Second-order bounds on the quadrupole moment Θ_zz of AlAs

AlAs has a bond of 2.17 Å, with z pointing from Al to As. Ĥ is the Coulomb Hamiltonian of 8 electrons (38 more are frozen) in 8 orbitals: 10σ² 11σ² 5π⁴ of Hartree–Fock (RHF) in cc-pVTZ, and the 4 virtual combinations closest to the STO-3G space. Its rounded integrals define a finite-basis problem, not the continuum one. Energies are in Eh, with totals counted from E(RHF) = −2476.069 Eh. The Fock levels are 10σ −0.725 (82% on As), 11σ −0.400 (66% on Al), 5π −0.285 (80% on As), 12σ 0.006 (52% on As), 6π 0.230 (80% on Al) and 13σ 0.517 (68% on Al). Percentages are uncertified weights of orbitals on atoms and, below, of vectors in excitations i → a of the RHF determinant (only the largest are listed).

ψ is the lowest of 492 ¹A₁ states (in C₂v), and A is the quadrupole moment Θ_zz, ½Σq(3z² − r²) over all charges q, about the centre of nuclear charge (in ea₀²). Operators are projected on these states. Enclose ⟨A⟩ in ψ with a width quadratic in the error of the trial states φ: configuration interaction with at most a given number of unpaired electrons, the seniority. A sharp floor under the second level may be used. Bounds are rounded outwards. Widths are taken from the printed bounds; other table entries, intermediate steps and diagnostics use unrounded values.

As exceptions, shares of the width and ratios quoted in the text come from the printed numbers. The bound s on the sine of φ's angle to ψ is rounded up.

The one-electron matrix of A has the rounded eigenvalues −18.06, −7.21 (×2), −5.85, −3.18, 0.6 (×2), 0.72, and the nuclei and frozen electrons add 32.66. Filling the unrounded ones from either end with 4 pairs gives A₋ = −44.1 ≤ A ≤ A₊ = 30.2. The second ¹A₁ level (93% 5π² → 12σ²), rounded down, is β = 0.068. A verified Cholesky factorization of Ĥ − β plus a rank-one term proves that only ψ lies below it (this step needs the whole matrix, and is not timed below). Let E and a be the means in φ, r = (Ĥ − E)φ, σ = ‖r‖ and f = (A − a)φ. By Temple and Eckart, the sine of φ's angle to ψ is at most s = σ/√(σ² + (β − E)²).

For x ⊥ φ, subtracting [Ĥ, |x⟩⟨φ| − |φ⟩⟨x|] from A leaves ⟨A⟩ unchanged since ψ is an eigenstate (the hypervirial theorem). In φ, the mean becomes a′ = a − 2⟨r, x⟩ and the spread ρ = ‖f − Kx‖, where K is Ĥ − E projected off φ. Splitting ψ along and across φ then puts ⟨A⟩ between a′ ∓ 2sρ + s²(A∓ − a′ ∓ 2σ‖x‖), and solving Kx ≈ f removes the term linear in s.

Seniority 6 has E = −0.0712 and σ = 0.01479, so s = 0.01479/√(0.01479² + 0.1392²) ≈ 0.106. It has a = 11.879, ‖f‖ = 9.627 and ⟨r, f⟩ = 0.000248. On f, K has mean 0.53775 and root mean square 0.57055, so the best multiple is x = (0.53775/0.57055²) f = 1.65 f, with ρ = 9.627×√(1 − (0.53775/0.57055)²) ≈ 3.22. With x minimizing ρ among m vectors f, Kf, …:
m | ms | ρ | ‖x‖ | a′ | 2sρ | lower | upper
0 | – | 9.63 | 0 | 11.879 | 2.04 | 9.2 | 14.2
1 | 3 | 3.22 | 15.9 | 11.878 | 0.680 | 10.5 | 12.8
2 | 8 | 1.92 | 18.7 | 11.868 | 0.406 | 10.8 | 12.5
4 | 13 | 0.926 | 20.6 | 11.876 | 0.196 | 11.0 | 12.3
8 | 19 | 0.322 | 21.9 | 11.873 | 0.0680 | 11.17 | 12.16
16 | 23 | 0.0219 | 22.3 | 11.874 | 0.00463 | 11.23 | 12.10
32 | 32 | 6.14×10⁻⁶ | 22.3 | 11.874 | 1.30×10⁻⁶ | 11.24 | 12.09

At m = 16 the bounds are 11.874 − 0.00463 − 0.0112×(55.97 + 0.66) and 11.874 + 0.00463 + 0.0112×(18.33 + 0.66). The two terms in ρ are then 1.1% of the width, against 82% at m = 0. The last x is 54% 11σ → 12σ, 15% 11σ → 13σ and 9.5% 10σ → 12σ, and its largest contribution to a′ − a is −0.0052 (10σ 11σ 5π² → 12σ 6π² 13σ).

Diagonalization gives 11.87, from which these errors are counted. Each row uses the first m within 15% of its best width (before clipping to A's range), and the last column divides its width by 0.645, the distance from RHF's 12.518 to the uncertified true 11.873 (A₋ or A₊ marks a bound no better than that):
φ | dimension | σ | s | error of a | of the last a′ | width at m = 0 | m used | lower | upper | relative width
RHF | 1 | 0.243 | 0.964 | 0.64 | 0.60 | 74 | 0 | A₋ | A₊ | 120
seniority 0 | 70 | 0.169 | 0.852 | 0.48 | 0.20 | 74 | 2 | −39 | A₊ | 110
seniority 2 | 230 | 0.164 | 0.837 | 0.11 | 0.22 | 74 | 2 | −37 | A₊ | 100
seniority 4 | 398 | 0.0297 | 0.210 | −0.053 | 0.0045 | 12 | 8 | 9.2 | 12.9 | 5.7
seniority 6 | 478 | 0.0148 | 0.106 | 0.0061 | 0.00088 | 5.0 | 16 | 11.23 | 12.10 | 1.3

For RHF the commutator gains less than 15%. From seniority 0 to seniority 6, s falls 8.0-fold, the plain width 15-fold and the corrected one 80-fold. The RHF value, 12.518, is first excluded by seniority 6, and that proves that correlation in this space lowers ⟨A⟩ by 0.42 to 1.28 ea₀². ⟨A⟩ is positive, as seniority 4 is the first to prove. Of the uncertified shift, −0.645, changes of occupation (chiefly 11σ −0.117, 5π −0.080, 12σ +0.111, 6π +0.086 and 13σ +0.011) supply −0.604. The other −0.041 is off-diagonal, A_pq times the density matrix, with its largest terms from 11σ–12σ (2×4.93×0.0648 ≈ 0.64), 11σ–13σ (2×4.90×(−0.0547) ≈ −0.54) and 5π–6π (4×1.92×(−0.0671) ≈ −0.52).

Changing Al–As from 2.17 Å, with new orbitals, seniority 6 gives:
Al–As | RHF | range | s | m | ρ | a′ | lower | upper
1.90 Å | 10.66 | [−38.2, 25.5] | 0.067 | 16 | 0.0038 | 9.89 | 9.67 | 9.97
2.50 Å | 14.18 | [−53.1, 36.3] | 0.17 | 16 | 0.080 | 13.7 | 11.7 | 14.4
2.90 Å | 16.5 | [−67, 45] | 0.16 | 16 | 0.078 | 15.8 | 13.8 | 16.5
3.50 Å | 21.01 | [−95, 61] | 0.048 | 16 | 0.094 | 20.24 | 19.96 | 20.35